Two electrons in a row of four wells, in one dimension

Two electrons (ħ = m = 1) move in the continuum on the whole line, in the potential v(x) = −4.5/cosh²((x + 3)/0.75) − 4/cosh²((x + 1)/0.75) − 4/cosh²((x − 1)/0.75) − 4/cosh²((x − 3)/0.75). They have the softened Coulomb repulsion w(r) = 2/√(r² + 0.0625). E is the lowest singlet, and E′ the lowest triplet.

Bounds, including those on v, orbital energies and Onsager's cost, are rounded outwards (lower ones down, upper ones up). Gaps come from the printed numbers.

Cutting the line at ±7 with Neumann conditions can only lower E, and v ≥ −0.001 outside. With one or two electrons out there, their repulsion dropped and the rest bounded as below, the energy is at least −3.171 − 0.001 = −3.172 or −2 × 0.001 = −0.002. So a lower bound for |x| < 7 holds on the whole line, up to −3.172.

Inside the cuts, orbitals 1 to 4 have energies of at least −3.171, −2.980, −2.714, −2.442. Dropping w gives E ≥ −2 × 3.171 = −6.342.

Onsager: w is positive definite, so the two electrons with countercharges 0.4, 0.3, 0.3 and 0.3 at −3, −1, 1 and 3 have energy ≥ 0, self-terms included. In place of their repulsion, v gains 0.4w(|x + 3|) + 0.3w(|x + 1|) + 0.3w(|x − 1|) + 0.3w(|x − 3|), at a cost of ½(2 + 0.4² + 0.3² + 0.3² + 0.3²)w(0) + 0.3w(2) + 0.21w(4) + 0.12w(6) ≤ 10.163. The new levels inside the cuts give E ≥ −2 × 0.859 − 10.163 = −11.881, worse than dropping w.

A preliminary trial state gives E ≤ −5.62. Bazley's inequality w ≥ P[P(w + c)⁻¹P]⁻¹P − c holds for any projection P and shift c > 0. If P keeps the orbital products with energy under the cutoff −5.62 + c, all others stay at or above −5.62, and a finite matrix gives the bound. For the orbitals (1,1) alone, ⟨w⟩ ≈ 2.702 would become 1/0.2539 − 2 ≈ 1.939 at c = 2. The cutoff −3.62 keeps 14 singlets and gives −5.622. The final trial state's main configurations in the first eight orbitals have these uncertified weights.
orbitals | energy | in that matrix's lowest state | in the final trial state
(1,2) | −3.171 − 2.980 = −6.151 | 0.4568 | 0.4566
(1,3) | −3.171 − 2.714 = −5.885 | 0.2232 | 0.2235
(2,2) | −2 × 2.980 = −5.960 | 0.1668 | 0.1670
(1,1) | −2 × 3.171 = −6.342 | 0.1399 | 0.1395
(1,4) | −3.171 − 2.442 = −5.613 | 0.0070 | 0.0070
(2,4) | −2.980 − 2.442 = −5.422 | 0.0030 | 0.0030
(3,3) | −2 × 2.714 = −5.428 | 0.0026 | 0.0026
all others | – | 0.0007 | 0.0008

Rayleigh–Ritz with walls at ±7 gives upper bounds, and gaps are relative to w's effect, 0.720.
c | cutoff | Neumann states | lower | upper | gap | time
2 | −3.62 | 14 | −5.62168 | −5.62114 | 0.075% | 30 ms
5 | −0.62 | 52 | −5.621573 | −5.621553 | 0.0028% | 30 ms
10 | 4.38 | 138 | −5.6215687 | −5.6215630 | 0.00079% | 40 ms
So −5.6215687 ≤ E ≤ −5.6215630. The trial state has ⟨w⟩ ≈ 0.455 and largest natural occupations 1.102, 0.889, 0.008, under 0.001, with 0.87, 0.15, 0.45 and 0.53 electrons nearest to x = −3, −1, 1 and 3.

The same method encloses the other state.
state | bound without w (inside the cuts) | main orbitals and weight | lower | upper | minus E
lowest triplet | −6.151 | (1,2), 79% | −5.6212382 | −5.6212288 | [0.0003248, 0.0003399]

Other repulsions give:
w | E | E′ − E
0.2/√(r² + 0.0625) | [−6.14772, −6.14770] | [0.06174, 0.06177]
0.5/√(r² + 0.0625) | [−6.01298, −6.01296] | [0.01631, 0.01635]
1/√(r² + 0.0625) | [−5.86501, −5.86499] | [0.00340, 0.00343]
3/√(r² + 0.0625) | [−5.40318, −5.40316] | [0.00003, 0.00007]